Charge transfer with three strictly correlated electrons on 7 sites of a simple cubic lattice

A finite lattice model has three electrons, at most one per site. The sites are A (1,0,0), B (0,1,0), C (1,1,0), D (4,0,0), E (5,0,0), F (4,0,1), G (5,0,1). The Coulomb pair energy 120/r is rounded to w = 120, 85, 40, 38, 36, 30, 29, 28, 24, 23 at squared distances r² = 1, 2, 9, 10, 11, 16, 17, 18, 26, 27. For 0 ≤ x ≤ 1 the mean occupations are ρ = A 0.3, B 1 − x, C 0.4, D 1 − x, E 0.3, F x, G x. A plan is a mixture of configurations (lists of occupied sites) with these means, and V(x) is the least mean repulsion of any plan.

The pair energies are
   B   C  D   E   F   G
A 85 120 40  30  38  29
B    120 29  24  28  23
C        38  29  36  28
D           120 120  85
E                85 120
F                   120

Lower bounds. For a potential u on the sites, let c be the least of repulsion minus summed u over the 35 configurations. Averaging over a plan gives V(x) ≥ c + Σ u_i ρ_i(x), a line of slope u_F + u_G − u_B − u_D. Each u below is optimal at the stated x, and a configuration that attains c is in brackets.
1. At x = 0, u = (17, 37, 50, 72, 36, 36, 0) has c = 154 − 126 = 28 (ABD) and Σuρ = 144.9 − 73x, so V ≥ 172.9 − 73x.
2. At x = 1, u = (16, 0, 13, 128, 154, 162, 188) has c = 153 − 332 = −179 (AEF) and Σuρ = 184.2 + 222x, so V ≥ 5.2 + 222x.
3. Lines 1 and 2 cross at x ≈ 0.57, where u = (17, 0, 14, 17, 2, 50, 36) has c = 151 − 67 = 84 (ABF) and Σuρ = 28.3 + 69x, so V ≥ 112.3 + 69x.
4. Lines 1 and 3 cross at x ≈ 0.43, where u = (17, 0, 14, 17, 2, 14, 0) has c = 154 − 34 = 120 (ABD) and Σuρ = 28.3 − 3x, so V ≥ 148.3 − 3x.
5. Lines 1 and 4 cross at x ≈ 0.35, where u = (17, 36, 50, 17, 2, 14, 0) has c = 154 − 70 = 84 (ABD) and Σuρ = 78.7 − 39x, so V ≥ 162.7 − 39x.

Upper bounds. At both ends, and wherever the highest line changes, a plan attains it:
x = 0: 0.4 BCD + 0.3 ABD + 0.3 BDE costs 0.4·187 + 0.3·154 + 0.3·173 = 172.9.
Lines 1 and 5, x = 10.2/34 = 0.3: 0.3 ABD + 0.3 BDG + 0.3 CEF + 0.1 BCD costs 0.3·154 + 0.3·137 + 0.3·150 + 0.1·187 = 151.
Lines 5 and 4, x = 14.4/36 = 0.4: 0.3 BDG + 0.3 CEF + 0.2 ABD + 0.1 ABF + 0.1 CDG costs 0.3·137 + 0.3·150 + 0.2·154 + 0.1·151 + 0.1·151 = 147.1.
Lines 4 and 3, x = 36/72 = 0.5: 0.3 BDG + 0.2 ABF + 0.2 CDG + 0.2 CEF + 0.1 AEF costs 0.3·137 + 0.2·151 + 0.2·151 + 0.2·150 + 0.1·153 = 146.8.
Lines 3 and 2, x = 107.1/153 = 0.7: 0.4 CFG + 0.3 AEF + 0.3 BDG costs 0.4·184 + 0.3·153 + 0.3·137 = 160.6.
x = 1: 0.4 CFG + 0.3 AFG + 0.3 EFG costs 0.4·184 + 0.3·187 + 0.3·325 = 227.2.
Mixing neighbouring plans attains it in between, so V is exact throughout. Its greatest sag below its end-to-end chord is 53.25, and relative to that the largest gap was 38% with 2 lines, 9.9% with 3 and 3.3% with 4.

At a kink two potentials are optimal, so their difference stops a combination of counts n from fluctuating:
x | slope | in every optimal plan
0.3 | −73 → −39 | 55n(D) + 34n(E) + 22n(F) + n(B) = 56, and also n(BE) = 1
0.4 | −39 → −3 | n(BC) = 1
0.5 | −3 → 69 | n(FG) = 1
0.7 | 69 → 222 | 153n(EG) + 113n(F) + 112n(D) + n(B) = 266, and also n(EG) = 1
For any bias b between 69 and 222, V(x) − bx is least at x = 0.7.